Coupled CH₃ tops in dimethylarsine

In dimethylarsine (SMILES C[AsH]C), top 1 is a CH₃ on As and top 2 a CH₃ on As. Let φᵢ be top i's angle from the potential's minimum, right-handed about the bond that points out to it. With pᵢ = −i∂/∂φᵢ, yᵢ = 1 − cos 3φᵢ and sᵢ = sin 3φᵢ, the model on the torus is, in cm⁻¹,

H = 5.53p₁² + 5.53p₂² − 0.23p₁p₂ + 281y₁ + 281y₂ + 30y₁y₂ − 26s₁s₂.

The potential was fitted to MP2/def2-TZVP energies of relaxed structures (rms error 5 cm⁻¹), and the kinetic terms come from the moments of inertia; the rounded numbers define H. Each pᵢ is conserved modulo 3. Let E(σ₁,σ₂) be the lowest level with pᵢ ≡ σᵢ, and bound E(0,0), E(1,0), E(1,1) and E(1,−1) well enough to order them. All claims are about this model, not about experiment.

Bounds, including derived ones and the separated tops' levels, are rounded outwards (lower ones down, upper ones up), unless marked ≈. The percentage comes from the printed numbers.

First separate the tops, using −0.23p₁p₂ ≥ −0.115(p₁² + p₂²), 30y₁y₂ ≥ 0 and −26s₁s₂ ≥ −13(s₁² + s₂²). Then H ≥ h₁ + h₂, with h₁ = 5.415p₁² + 281y₁ − 13s₁² and h₂ the same for top 2. Plane waves with a bounded tail give their two lowest levels from below: h₁ has 76.488 and 224.142 for σ = 0, and 76.49 and 224.066 for σ = ±1. The sum of the two tops' lowest levels bounds a sector's lowest level. The smaller sum with one top excited, β, bounds its next level.

sector | separable bound | β
(0,0) | 152.976 | 300.63
(1,0) | 152.978 | 300.554
(1,1) | 152.98 | 300.556
(1,−1) | 152.98 | 300.556

Against the upper bound E(0,0) ≤ 161.354060 found below, this is 8.38 too low (5.2% of E(0,0), in 300 ms), whereas the product state closest to the last Ritz vector below gives E(0,0) ≤ 161.420, 0.066 higher. Switching on one coupling at a time (uncertified), −0.23p₁p₂ moves the level by −0.0083 and leaves a slack of 1.6; 30y₁y₂ moves the level by 0.66 and leaves a slack of 0.66; −26s₁s₂ moves the level by −0.12 and leaves a slack of 6.1.

In waves with pᵢ = σᵢ + 3kᵢ, the diagonal is the kinetic energy plus 592, and the elements for a step in (p₁, p₂) are −155.5 for ±(3, 0), −155.5 for ±(0, 3), 14 for ±(3, 3) and 1 for ±(3, −3). Keep |kᵢ| ≤ M. The Ritz vector's mean and variance, evaluated exactly, go into Temple's inequality with β. In the table it first beats the separable bound at M = 3, where it is 161.4949 − 134.74/(300.63 − 161.4949) ≈ 160.526 for E(0,0). Differences between sectors are taken before the levels' bounds are rounded.

M | E(0,0) | E(1,0) − E(0,0) | E(1,1) − E(1,−1) | time
1 | [0, 214] | [−223, 218] | [−238, 239] | 6 ms
2 | [147, 166] | [−20, 19] | [−23, 23] | 20 ms
3 | [160.52, 161.50] | [−1.3, 1.1] | [−1.6, 1.6] | 30 ms
4 | [161.335, 161.357] | [−0.030, 0.025] | [−0.044, 0.044] | 50 ms
5 | [161.35386, 161.35408] | [0.00146, 0.00206] | [−0.0006, 0.0006] | 70 ms
6 | [161.354058, 161.354060] | [0.0018253, 0.0018287] | [−3.5×10⁻⁶, 3.5×10⁻⁶] | 100 ms
7 | [161.354059, 161.354060] | [0.0018275, 0.0018276] | [−3.0×10⁻⁸, −0.5×10⁻⁸] | 100 ms
8 | [161.354059, 161.354060] | [0.0018275, 0.0018276] | [−1.7142×10⁻⁸, −1.7091×10⁻⁸] | 200 ms
9 | [161.354059, 161.354060] | [0.0018275, 0.0018276] | [−1.7117×10⁻⁸, −1.7116×10⁻⁸] | 200 ms

The sign of E(1,0) − E(0,0) is fixed at M = 5 and the sign of E(1,1) − E(1,−1) is fixed at M = 7. The last row's bounds also put E(1,1) − E(1,0) in [0.0018275, 0.0018276], so the order in dimethylarsine is E(0,0) < E(1,0) < E(1,1) < E(1,−1). The splitting E(1,0) − E(0,0) is 54.787 to 54.791 MHz. For independent tops the splittings would add; here the mean of E(1,±1) departs from that by an amount in [3.30×10⁻⁸, 3.31×10⁻⁸]. Alone, and uncertified, −0.23p₁p₂ would make E(1,1) − E(1,−1) equal to −2.2×10⁻⁸, and −26s₁s₂ to 5.7×10⁻¹¹.

Gaps and ratios use the printed bounds unless stated. Intermediate decimals and uncertified values are each rounded from full precision. The conclusions use the row M = 9.